Certified bond orders and charges of a seven-site cluster with 13 bonds in the attractive Hubbard model

The seven sites have one orbital each, and the 13 bonds are 1–2–…–7, 1–4, 2–5, 2–6, 2–7, 4–6, 4–7 and 5–7. The Hamiltonian is H = −t Σ hᵢⱼ + U Σ nᵢ↑nᵢ↓, where hᵢⱼ = Σσ (c†ᵢσ cⱼσ + h.c.) hops along a bond. Here t = −1 and U = −2, so energies are in units of |t|.

Consider the lowest state of this finite lattice model with six electrons and total spin S = Sᶻ = 0, or the equal mixture if there are several. We bound its expectation values of 10 local operators X, such as h₂₅, n₅, n₁↑n₁↓ and S₅·S₆. A bond's order is ⟨hᵢⱼ⟩/2.

Bounds are rounded outwards (lower ones down, upper ones up, after a tiny safety margin that can shift even round values). Ratios and percentages come from the printed numbers.

The one-electron levels are −2.732, −1 (twice), 0 (twice), 0.732 and 4, so six free electrons close a shell below a gap of 1.000. A Lanczos vector of spin 0 over 1225 determinants shows that the lowest singlet has ⟨H⟩ ≤ −13.1881, against −13.0149 for the best determinant found, a correlation energy of 0.1732. So that singlet's ⟨X⟩ lies between the least and greatest values over all moments that obey its ceiling on ⟨H⟩, make ⟨A†B⟩ a positive semidefinite matrix, and have ⟨A†Z⟩ = 0 for Z = Σnᵢ − 6 and the total Sᶻ and S⁺. They are also invariant under spin rotations and the 24 permutations of the sites that preserve H. A and B run over 1, cᵢσ, nᵢ, nᵢ↑nᵢ↓, cᵢ↑cᵢ↓ and the spins Sᵢ and the families below, together with adjoints, spin-rotated images and i ↔ j.

level | added | moments | ⟨H⟩ ≥ | room under the ceiling | room/correlation energy | seconds for all X
1 | nᵢ↓cᵢ↑ on the 7 sites | 60 | −13.3588 | 0.1707 | 99% | 1.1
2 | c†ⱼ↓cᵢ↑cᵢ↓ on the 13 bonds | 123 | −13.3182 | 0.1301 | 75% | 2.1
3 | nᵢcⱼ↑ on the 13 bonds; c†c and cc on all 21 pairs (the D, Q and G conditions) | 252 | −13.1895 | 0.0014 | 0.81% | 7.7
4 | stationarity conditions, ⟨[H, A†B]⟩ = 0, true of any eigenstate, for A and B of the form cᵢ↑ or nᵢ↓cᵢ↑ | 255 | −13.1894 | 0.0013 | 0.75% | 6.9

Each end of each interval on ⟨X⟩ has its own verified certificate.

X | free electrons | level 1 | level 2 | level 3 | level 4 | symmetry-averaged trial state
h₁₂ | −0.812 | [−0.88, −0.52] | [−0.85, −0.55] | [−0.7288, −0.6978] | [−0.7147, −0.7118] | −0.7135
h₂₅ | −0.469 | [−0.67, −0.37] | [−0.66, −0.40] | [−0.5530, −0.5267] | [−0.5411, −0.5394] | −0.5402
h₅₆ | −1.135 | [−1.15, −0.76] | [−1.14, −0.80] | [−1.0527, −1.0239] | [−1.0409, −1.0358] | −1.0392
h₂₅ − h₅₆ | 0.666 | [0.14, 0.75] | [0.18, 0.72] | [0.4725, 0.5245] | [0.4952, 0.5012] | 0.4990
n₁ | 0.297 | [0.11, 0.54] | [0.12, 0.46] | [0.2254, 0.2512] | [0.2359, 0.2404] | 0.2375
n₅ | 1.432 | [1.18, 1.52] | [1.25, 1.52] | [1.4577, 1.4719] | [1.4631, 1.4660] | 1.4652
n₁↑n₁↓ | 0.022 | [−0.001, 0.180] | [0.001, 0.140] | [0.0226, 0.0312] | [0.0253, 0.0282] | 0.0262
n₅↑n₅↓ | 0.513 | [0.484, 0.624] | [0.496, 0.619] | [0.5626, 0.5738] | [0.5672, 0.5689] | 0.5680
S₂·S₅ | −0.021 | [−0.28, 0.04] | [−0.28, 0.04] | [−0.0283, −0.0252] | [−0.0272, −0.0265] | −0.0268
S₅·S₆ | −0.121 | [−0.15, 0.29] | [−0.14, 0.28] | [−0.0891, −0.0821] | [−0.0863, −0.0851] | −0.0859

Level 1 proves that ⟨h₂₅⟩ > ⟨h₅₆⟩. Level 3 proves that the interaction raises ⟨S₅·S₆⟩. Subtracting level 4's intervals of h₂₅ and h₅₆ would give [0.4947, 0.5015], 1.13 times as wide as bounding the difference itself.

A worse trial state raises the ceiling. At level 3 the interval for h₅₆ then grows like this:

ceiling raised by | room | interval | width/√room
0 | 0.0014 | [−1.0527, −1.0239] | 0.77
0.001 | 0.0024 | [−1.0573, −1.0191] | 0.78
0.004 | 0.0054 | [−1.0668, −1.0089] | 0.79
0.02 | 0.0214 | [−1.0939, −0.9781] | 0.79

From the first row to the third, the width goes as the room to the power 0.52, near the ½ expected if the least energy at fixed ⟨X⟩ is quadratic in ⟨X⟩.